Density-matrix conditions for a C₇H₅ radical with one square and one pentagon in the Pariser–Parr–Pople model

The molecule is C₇H₅, with the SMILES [CH]1C=CC2=C1C=C2. Its seven carbons, numbered in that order, have one π orbital each, and the eight bonds are 1–2–…–7, 1–5 and 4–7. The Hamiltonian is H = −t Σ hᵢⱼ + U Σ nᵢ↑nᵢ↓ + Σ Vᵢⱼ(nᵢ − 1)(nⱼ − 1), where hᵢⱼ = Σσ (c†ᵢσ cⱼσ + h.c.) hops along a bond. Here t = 2.4 eV and U = 8 eV. The geometry is idealized as flat, with bonds of 1.4 Å and regular rings. The last sum has each pair of atoms once. At r Å apart, Vᵢⱼ is the screened form U/(2√(1 + 0.6117r²)) rounded to 0.01 eV, which at the shortest distances gives 2.70 eV at 1.40 Å, 2.17 eV at 1.98 Å and 1.97 eV at 2.265 Å.

We bound E₀, the lowest energy of this finite lattice model with seven π electrons and any spin, by minimizing ⟨H⟩ under conditions that every two-electron density matrix obeys. The dual solutions are verified in interval arithmetic.

Bounds are rounded outwards (lower ones down, upper ones up). Gaps, gains and their percentages come from the printed numbers.

The Hückel levels are −5.705, −3.057, −1.925, 0, 1.332, 3.963 and 5.393 eV, so seven free electrons leave an open shell, with one in the orbital at 0 eV. The best determinant found gives E₀ ≤ −12.258 eV and a Lanczos vector of spin 1/2 over 1225 determinants gives E₀ ≤ −13.557 eV, a correlation energy of 1.299 eV.

Averaged over spin rotations and the symmetry (1↔3, 4↔5, 6↔7), the one- and two-electron density matrices have 353 distinct entries, which fix ⟨H⟩ and are tied by ⟨Σnᵢ⟩ = 7 and ⟨c†c(Σnᵢ − 7)⟩ = 0. Condition D asks for ⟨A†A⟩ ≥ 0 for every combination A of products cc, which gives blocks of 28 singlet and 21 triplet pairs. Alone, it lets all 21 electron pairs take the ground state of two electrons with the one-body terms divided by 6, after the products of charges are expanded. That energy is at least −4.0115 eV for a singlet and −3.9041 eV for a triplet, so E₀ ≥ 44.71 + 21×(−4.0115) = −39.5315 eV. This puts 5.28 electrons in one orbital.

Q does the same for c†c†, and G for c†c less a constant, with 49 charge and 49 spin operators. T1 and T2 ask for ⟨A†A + AA†⟩ ≥ 0 with A made of ccc or of c†cc, in which three-electron terms cancel; T2 has 343 spin-½ and 147 spin-3/2 operators. Symmetry splits the blocks further.

conditions | largest block | seconds | E₀ ≥ | gap/correlation energy
DQ | 16 | 0.2 | −15.477 | 148%
DG | 25 | 0.6 | −14.220 | 51%
DQG | 25 | 0.7 | −14.085 | 41%
DQG + T1 | 56 | 1.6 | −13.777 | 17%
DQG + T2 terms within a bond | 28 | 0.8 | −14.085 | 41%
DQG + T2 terms on any two atoms | 67 | 1.2 | −13.959 | 31%
DQG + T1 + T2 | 172 | 11 | −13.699 | 11%
DQG at Sᶻ = ½, without the spin average | 49 | 6.3 | −13.873 | 24%

The optima found violate the missing conditions by these lowest eigenvalues, for A with a unit vector of coefficients over distinct products of spin orbitals.

optimum | Q (singlet, triplet) | G (charge, spin) | T1 (spin ½, 3/2) | T2 (spin ½, 3/2)
D | −2.3, −2.3 | −6.5, −13 | −2.5, −2.5 | −13, −13
DQ | imposed | −0.31, −0.17 | −0.18, −0.070 | −0.36, −0.25
DG | −0.057, −0.0083 | imposed | −0.065, −0.024 | −0.10, −0.040
DQG | imposed | imposed | −0.024, −0.021 | −0.035, −0.027
DQG + T1 | imposed | imposed | imposed | −0.0091, −0.0089

A most violated T2 operator at the DQG optimum has 3%, 56% and 41% of its weight on one, two and three atoms. Of the 0.386 eV that T1 and T2 gain together, T1 alone brings 80% and T2 within bonds 0%. Taking one block out of DQG lowers its unrounded bound (in eV) by 0.737 for G's charge block, 0.412 for G's spin block, 0.125 for Q's singlets, 0.122 for D's singlets, 0.006 for Q's triplets and 0.004 for D's triplets. Some of the uncertified optimal moments compare with the symmetry-averaged trial state's as follows.

moment | DQ | DQG | all five | trial state
⟨n₁⟩ | 1.004 | 1.010 | 1.012 | 1.013
⟨n₂⟩ | 1.016 | 1.014 | 1.008 | 1.008
⟨n₄⟩ | 1.015 | 1.022 | 1.019 | 1.020
⟨n₆⟩ | 0.973 | 0.962 | 0.965 | 0.963
⟨n₁↑n₁↓⟩ | 0.113 | 0.151 | 0.162 | 0.170
⟨n₂↑n₂↓⟩ | 0.110 | 0.143 | 0.151 | 0.158
⟨n₄↑n₄↓⟩ | 0.118 | 0.149 | 0.166 | 0.176
⟨n₆↑n₆↓⟩ | 0.095 | 0.115 | 0.131 | 0.138
⟨h₁₂⟩ | 1.022 | 1.112 | 1.104 | 1.107
⟨h₁₅⟩ | 1.189 | 1.172 | 1.205 | 1.230
⟨h₄₅⟩ | 0.674 | 0.624 | 0.606 | 0.596
⟨h₄₇⟩ | 0.841 | 0.842 | 0.825 | 0.807
⟨h₆₇⟩ | 1.223 | 1.201 | 1.258 | 1.317
⟨S₁·S₂⟩ | −0.306 | −0.259 | −0.234 | −0.223
⟨S₁·S₅⟩ | −0.418 | −0.281 | −0.274 | −0.272
⟨S₄·S₅⟩ | −0.139 | −0.058 | −0.042 | −0.016
⟨S₄·S₇⟩ | −0.211 | −0.145 | −0.116 | −0.089
natural occupation 3 | 1.821 | 1.832 | 1.837 | 1.857
natural occupation 4 | 1.000 | 0.972 | 0.980 | 0.996
natural occupation 5 | 0.179 | 0.216 | 0.208 | 0.171

As the electron number N varies, the first three rungs give these lower bounds.

N | best determinant | trial spin | E₀ ≤ | DQ | DG | DQG | last gap/correlation energy
5 | −12.911 | 1/2 | −13.873 | −15.226 | −14.310 | −14.220 | 36%
6 | −14.363 | 0 | −15.740 | −17.569 | −16.198 | −16.085 | 25%
7 | −12.258 | 1/2 | −13.557 | −15.477 | −14.220 | −14.085 | 41%
8 | −6.746 | 0 | −7.955 | −9.594 | −8.665 | −8.263 | 25%
9 | 2.355 | 1/2 | 1.484 | 0.194 | 0.413 | 1.187 | 34%